Checking a proposed bound for an Ising–XXZ model on a graph of five sites and six bonds

Each site has a spin ½ with Pauli matrices X, Y, Z, and a string is a product of these. A bound on the lowest eigenvalue E₀ is claimed by adding the numbered lines. Is the proof sound, and is the claim true?
  (a) H = Z₁Z₂ + Z₁Z₃ + Z₂Z₃ + Z₂Z₄ + Z₃Z₄ + Z₄Z₅ + 2X₁X₂ + 2Y₁Y₂ + 2X₃X₄ + 2Y₃Y₄
    (1) Z₁Z₂ + Z₁Z₃ + Z₂Z₃ ≥ −1, as the strings commute, and their product keeps the three terms from all being negative
    (2) 2Y₁Y₂ ≥ −2
    (3) 2X₁X₂ + 2X₃X₄ + Z₂Z₄ ≥ −3, as these anticommute
    (4) Z₃Z₄ ≥ −1
    (5) 2Y₃Y₄ + Z₄Z₅ ≥ −√5, as these anticommute
    Claim: E₀ ≥ −7 − √5
  (b) H = Z₁Z₂ + Z₁Z₃ + Z₂Z₃ + Z₂Z₄ + Z₃Z₄ + Z₄Z₅ + X₂X₄ + Y₂Y₄ + 3X₁X₃ + 3Y₁Y₃
    (1) Z₁Z₂ + Z₁Z₃ + Z₂Z₃ ≥ −1, as one term is frustrated
    (2) 3X₁X₃ ≥ −3
    (3) 3Y₁Y₃ + Z₃Z₄ ≥ −√10, as these anticommute
    (4) X₂X₄ ≥ −1
    (5) Z₂Z₄ ≥ −1
    (6) Y₂Y₄ + Z₄Z₅ ≥ −√2, as these anticommute
    Claim: E₀ ≥ −6 − √2 − √10
  (c) H = Z₁Z₂ + Z₁Z₃ + Z₂Z₃ + Z₂Z₄ + Z₃Z₄ + Z₄Z₅ + X₃X₄ + Y₃Y₄ + X₁X₂ + Y₁Y₂
    (1) Z₂Z₃ + Z₂Z₄ + Z₃Z₄ ≥ −1, as one term is frustrated
    (2) Z₁Z₂ ≥ −1
    (3) Y₁Y₂ ≥ −1
    (4) X₁X₂ + Z₁Z₃ + X₃X₄ ≥ −√3, as these anticommute
    (5) Y₃Y₄ + Z₄Z₅ ≥ −√2, as these anticommute
    Claim: E₀ ≥ −3 − √2 − √3

Proved bounds are rounded outwards (lower ones down, upper ones up). Percentages come from the rounded numbers as printed.

(a) Line by line:
(1) (Z₁Z₂)(Z₁Z₃) = Z₂Z₃, so when the first two terms are negative the third is positive. The cheapest term to give up leaves −1.
(2) (2Y₁Y₂)² = 4, so the minimum is −2.
(3) X₁X₂ and X₃X₄ commute, and leave the cross term 2(2X₁X₂)(2X₃X₄) = 8X₁X₂X₃X₄. The square is 9 + 8X₁X₂X₃X₄, so the minimum is −√17, not −3.
(4) (Z₃Z₄)² = 1, so the minimum is −1.
(5) (2Y₃Y₄ + Z₄Z₅)² = 5, so the minimum is −√5.
The left sides add up to H. With line (3) corrected, the argument proves only E₀ ≥ −1 − 2 − √17 − 1 − √5 = −4 − √5 − √17 ≥ −10.3592, against the claimed −7 − √5 ≈ −9.2361.

For an upper bound, take these blocks side by side (unnormalized, with Z = 1 on ↑):
  |↑↓⟩ − |↓↑⟩ on sites 1 and 2, with ⟨Z₁⟩ = ⟨Z₂⟩ = 0, ⟨X₁X₂⟩ = ⟨Y₁Y₂⟩ = ⟨Z₁Z₂⟩ = −1
  3|↑↓↓⟩ − 4|↓↑↓⟩ on sites 3, 4 and 5, with ⟨Z₃⟩ = ⟨Z₄Z₅⟩ = −7/25, ⟨Z₄⟩ = 7/25, ⟨X₃X₄⟩ = ⟨Y₃Y₄⟩ = −24/25, ⟨Z₃Z₄⟩ = −1
A term's mean is the product of its parts' means in the blocks. This gives ⟨H⟩ = −1 − 1 − 7/25 + 2·(−1) + 2·(−1) + 2·(−24/25) + 2·(−24/25) = −10.12. That is below the claimed bound, so the claim is false.

Hence −10.3592 ≤ E₀ ≤ −10.12, a gap of 2.4% of the trial energy's depth below the spectrum's mean (at 0). Numerically (uncertified) E₀ ≈ −10.1881, so the lower bound has 72% of the slack.

(b) Line by line:
(1) (Z₁Z₂)(Z₁Z₃) = Z₂Z₃, so when the first two terms are negative the third is positive. The cheapest term to give up leaves −1.
(2) (3X₁X₃)² = 9, so the minimum is −3.
(3) (3Y₁Y₃ + Z₃Z₄)² = 10, so the minimum is −√10.
(4) (X₂X₄)² = 1, so the minimum is −1.
(5) (Z₂Z₄)² = 1, so the minimum is −1.
(6) (Y₂Y₄ + Z₄Z₅)² = 2, so the minimum is −√2.
The left sides add up to H. So the proof is sound, and E₀ ≥ −6 − √2 − √10 ≥ −10.5765.

For an upper bound, take these blocks side by side:
  |↑↓⟩ − |↓↑⟩ on sites 1 and 3, with ⟨Z₁⟩ = ⟨Z₃⟩ = 0, ⟨X₁X₃⟩ = ⟨Y₁Y₃⟩ = ⟨Z₁Z₃⟩ = −1
  2|↑↓↓⟩ − 3|↓↑↓⟩ on sites 2, 4 and 5, with ⟨Z₂⟩ = ⟨Z₄Z₅⟩ = −5/13, ⟨Z₄⟩ = 5/13, ⟨X₂X₄⟩ = ⟨Y₂Y₄⟩ = −12/13, ⟨Z₂Z₄⟩ = −1
This gives ⟨H⟩ = −1 − 1 − 5/13 − 12/13 − 12/13 + 3·(−1) + 3·(−1) = −133/13 ≤ −10.2307.

Hence −10.5765 ≤ E₀ ≤ −10.2307, a gap of 3.4% of the trial energy's depth below the spectrum's mean (at 0). Numerically E₀ ≈ −10.3010, so the lower bound has 80% of the slack.

(c) Line by line:
(1) (Z₂Z₃)(Z₂Z₄) = Z₃Z₄, so when the first two terms are negative the third is positive. The cheapest term to give up leaves −1.
(2) (Z₁Z₂)² = 1, so the minimum is −1.
(3) (Y₁Y₂)² = 1, so the minimum is −1.
(4) X₁X₂ and X₃X₄ commute, and leave the cross term 2(X₁X₂)(X₃X₄) = 2X₁X₂X₃X₄. The square is 3 + 2X₁X₂X₃X₄, so the minimum is −√5, not −√3.
(5) (Y₃Y₄ + Z₄Z₅)² = 2, so the minimum is −√2.
The left sides add up to H. With line (4) corrected, the argument proves only E₀ ≥ −1 − 1 − 1 − √5 − √2 = −3 − √2 − √5 ≥ −6.6503, against the claimed −3 − √2 − √3 ≈ −6.1463.

For an upper bound, start from the uniform mixture with Z₁Z₂ = Y₁Y₂ = X₃X₄ = Z₃Z₄ = −1. With c = cos θ and s = sin θ, U = exp(iθG/2) has U†PU = cP + i·sPG if P anticommutes with G. Apply U in turn for
  G = X₃Y₄Z₅, c₁ = 15/17, s₁ = 8/17
  G = Y₁X₂Z₄, c₂ = 24/25, s₂ = −7/25
Only products of the fixed strings have nonzero means in the starting state, so ⟨Z₁Z₂⟩ = ⟨Z₃Z₄⟩ = −1, ⟨Z₁Z₃⟩ = ⟨Z₂Z₄⟩ = s₂ = −7/25, ⟨Z₂Z₃⟩ = −s₂ = 7/25, ⟨Z₄Z₅⟩ = −s₁ = −8/17, ⟨X₃X₄⟩ = ⟨Y₃Y₄⟩ = −c₁c₂ = −72/85, ⟨X₁X₂⟩ = ⟨Y₁Y₂⟩ = −c₂ = −24/25. This gives ⟨H⟩ = −1 − 7/25 + 7/25 − 7/25 − 1 − 8/17 − 72/85 − 72/85 − 24/25 − 24/25 = −541/85 ≤ −6.3647. That is below the claimed bound, so the claim is false.

Hence −6.6503 ≤ E₀ ≤ −6.3647, a gap of 4.5% of the trial energy's depth below the spectrum's mean (at 0). Numerically E₀ ≈ −6.3778, so the lower bound has 95% of the slack.